Three spins coupled to three boson modes

X and Z are Pauli matrices, a string is a product of them, and a₁, a₂ and a₃ annihilate bosons. Enclose the lowest eigenvalue E₀ of
  (a) H = −2Z₁Z₃ + Z₂Z₃ − X₁ − 2X₂ − 2X₃ + a₁†a₁ + (a₁ + a₁†)(Z₁ + Z₂ + Z₃) + a₂†a₂ + (a₂ + a₂†)(Z₁ + 2Z₃) + a₃†a₃ + (a₃ + a₃†)(−Z₂ + Z₃)
  (b) H = −2Z₁Z₃ + Z₂Z₃ − 3X₁ − X₂ − 4X₃ + 2a₁†a₁ + (a₁ + a₁†)(Z₁ + Z₂ + Z₃) + 4a₂†a₂ + (a₂ + a₂†)(Z₁ − Z₃) + a₃†a₃ + (a₃ + a₃†)(2Z₂ + Z₃)
  (c) H = −Z₁Z₃ − 2Z₂Z₃ − 2X₁ − 4X₂ − 4X₃ + 2a₁†a₁ + (a₁ + a₁†)(Z₁ + 2Z₂ + Z₃) + 2a₂†a₂ + (a₂ + a₂†)(Z₁ + Z₃) + 4a₃†a₃ + (a₃ + a₃†)(Z₂ + Z₃)
  (d) H = −Z₁Z₃ − 2Z₂Z₃ − 4X₁ − 4X₂ − X₃ + a₁†a₁ + (a₁ + a₁†)(Z₁ + Z₂ + Z₃) + a₂†a₂ + (a₂ + a₂†)(Z₁ + Z₃) + a₃†a₃ + (a₃ + a₃†)(2Z₂ + Z₃)

Bounds are rounded outwards (lower ones down, upper ones up). Percentages come from the rounded numbers as printed.

(a) A mode of frequency ω that couples to a spin operator Q has ωa†a + (a + a†)Q = ω(a + Q/ω)†(a + Q/ω) − Q²/ω. The first term is nonnegative, and is dropped. Here Q²/ω is
  (Z₁ + Z₂ + Z₃)²/1 = 3 + 2Z₁Z₂ + 2Z₁Z₃ + 2Z₂Z₃, for a₁
  (Z₁ + 2Z₃)²/1 = 5 + 4Z₁Z₃, for a₂
  (−Z₂ + Z₃)²/1 = 2 − 2Z₂Z₃, for a₃
so H ≥ −10 + K, with K = −8Z₁Z₃ + Z₂Z₃ − X₁ − 2X₂ − 2X₃ − 2Z₁Z₂. On any set of mutually anticommuting strings P, Σ⟨P⟩² ≤ 1, because the operator Σ⟨P⟩P has the mean Σ⟨P⟩² and squares to that same number. These inequalities can be added with weights. The weighted sets
  2 × {X₂, Z₁Z₂}
  2 × {Z₁Z₃, X₁}
  5 × {Z₁Z₃, X₃}
  1 × {Z₂Z₃, X₂}
add up to 7⟨Z₁Z₃⟩² + ⟨Z₂Z₃⟩² + 2⟨X₁⟩² + 3⟨X₂⟩² + 5⟨X₃⟩² + 2⟨Z₁Z₂⟩² ≤ 10. By Cauchy–Schwarz, with each squared coupling divided by its coefficient in that sum,
  ⟨K⟩² ≤ 10·(64/7 + 1 + 1/2 + 4/3 + 4/5 + 4/2) = 3103/21,
so E₀ ≥ −22.1558.

For an upper bound, give the spins (⟨Z⟩, ⟨X⟩) = (1, 0), (0.96, 0.28), (1, 0), so that ⟨Q⟩ is 2.96 for a₁, 3 for a₂ and 0.04 for a₃. A coherent state with a = −⟨Q⟩/ω adds −⟨Q⟩²/ω, and ⟨H⟩ = −2 + 0.96 − 2·0.28 − 8.7616 − 9 − 0.0016 = −19.3632.

Hence −22.1558 ≤ E₀ ≤ −19.3632, a gap of 14% of the trial energy's depth below the mean over all spin states with no bosons (at 0).

(b) Here Q²/ω is
  (Z₁ + Z₂ + Z₃)²/2 = 3/2 + Z₁Z₂ + Z₁Z₃ + Z₂Z₃, for a₁
  (Z₁ − Z₃)²/4 = 1/2 − (1/2)Z₁Z₃, for a₂
  (2Z₂ + Z₃)²/1 = 5 + 4Z₂Z₃, for a₃
so H ≥ −7 + K, with K = −(5/2)Z₁Z₃ − 4Z₂Z₃ − 3X₁ − X₂ − 4X₃ − Z₁Z₂. The weighted sets
  1 × {X₁, Z₁Z₂}
  2 × {Z₁Z₃, X₁}
  1 × {Z₁Z₃, X₃}
  1 × {Z₂Z₃, X₂}
  3 × {Z₂Z₃, X₃}
add up to 3⟨Z₁Z₃⟩² + 4⟨Z₂Z₃⟩² + 3⟨X₁⟩² + ⟨X₂⟩² + 4⟨X₃⟩² + ⟨Z₁Z₂⟩² ≤ 8. By Cauchy–Schwarz,
  ⟨K⟩² ≤ 8·((25/4)/3 + 16/4 + 9/3 + 1 + 16/4 + 1) = 362/3,
so E₀ ≥ −17.9849.

For an upper bound, give the spins (⟨Z⟩, ⟨X⟩) = (0.8, 0.6), (1, 0), (0.96, 0.28), so that ⟨Q⟩ is 2.76 for a₁, −0.16 for a₂ and 2.96 for a₃. Then ⟨H⟩ = −2·0.8·0.96 + 0.96 − 3·0.6 − 4·0.28 − 0.5·7.6176 − 0.25·0.0256 − 8.7616 = −16.0728.

Hence −17.9849 ≤ E₀ ≤ −16.0728, a gap of 12% of the trial energy's depth below the mean over all spin states with no bosons (at 0).

(c) Here Q²/ω is
  (Z₁ + 2Z₂ + Z₃)²/2 = 3 + 2Z₁Z₂ + Z₁Z₃ + 2Z₂Z₃, for a₁
  (Z₁ + Z₃)²/2 = 1 + Z₁Z₃, for a₂
  (Z₂ + Z₃)²/4 = 1/2 + (1/2)Z₂Z₃, for a₃
so H ≥ −9/2 + K, with K = −3Z₁Z₃ − (9/2)Z₂Z₃ − 2X₁ − 4X₂ − 4X₃ − 2Z₁Z₂. The weighted sets
  2 × {X₁, Z₁Z₂}
  3 × {Z₁Z₃, X₃}
  4 × {Z₂Z₃, X₂}
  1 × {Z₂Z₃, X₃}
add up to 3⟨Z₁Z₃⟩² + 5⟨Z₂Z₃⟩² + 2⟨X₁⟩² + 4⟨X₂⟩² + 4⟨X₃⟩² + 2⟨Z₁Z₂⟩² ≤ 10. By Cauchy–Schwarz,
  ⟨K⟩² ≤ 10·(9/3 + (81/4)/5 + 4/2 + 16/4 + 16/4 + 4/2) = 381/2,
so E₀ ≥ −9/2 − √762/2 ≥ −18.3022.

For an upper bound, give the spins (⟨Z⟩, ⟨X⟩) = (0.96, 0.28), (0.96, 0.28), (0.96, 0.28), so that ⟨Q⟩ is 3.84 for a₁, 1.92 for a₂ and 1.92 for a₃. Then ⟨H⟩ = −0.96·0.96 − 2·0.96·0.96 − 2·0.28 − 4·0.28 − 4·0.28 − 0.5·14.7456 − 0.5·3.6864 − 0.25·3.6864 = −15.7024.

Hence −18.3022 ≤ E₀ ≤ −15.7024, a gap of 17% of the trial energy's depth below the mean over all spin states with no bosons (at 0).

(d) Here Q²/ω is
  (Z₁ + Z₂ + Z₃)²/1 = 3 + 2Z₁Z₂ + 2Z₁Z₃ + 2Z₂Z₃, for a₁
  (Z₁ + Z₃)²/1 = 2 + 2Z₁Z₃, for a₂
  (2Z₂ + Z₃)²/1 = 5 + 4Z₂Z₃, for a₃
so H ≥ −10 + K, with K = −5Z₁Z₃ − 8Z₂Z₃ − 4X₁ − 4X₂ − X₃ − 2Z₁Z₂. The weighted sets
  1 × {X₁, Z₁Z₂}
  3 × {Z₁Z₃, X₁}
  4 × {Z₂Z₃, X₂}
  1 × {Z₂Z₃, X₃}
add up to 3⟨Z₁Z₃⟩² + 5⟨Z₂Z₃⟩² + 4⟨X₁⟩² + 4⟨X₂⟩² + ⟨X₃⟩² + ⟨Z₁Z₂⟩² ≤ 9. By Cauchy–Schwarz,
  ⟨K⟩² ≤ 9·(25/3 + 64/5 + 16/4 + 16/4 + 1 + 4) = 1536/5,
so E₀ ≥ −10 − 16√30/5 ≥ −27.5272.

For an upper bound, give the spins (⟨Z⟩, ⟨X⟩) = (0.96, 0.28), (0.96, 0.28), (1, 0), so that ⟨Q⟩ is 2.92 for a₁, 1.96 for a₂ and 2.92 for a₃. Then ⟨H⟩ = −0.96 − 2·0.96 − 4·0.28 − 4·0.28 − 8.5264 − 3.8416 − 8.5264 = −26.0144.

Hence −27.5272 ≤ E₀ ≤ −26.0144, a gap of 5.8% of the trial energy's depth below the mean over all spin states with no bosons (at 0).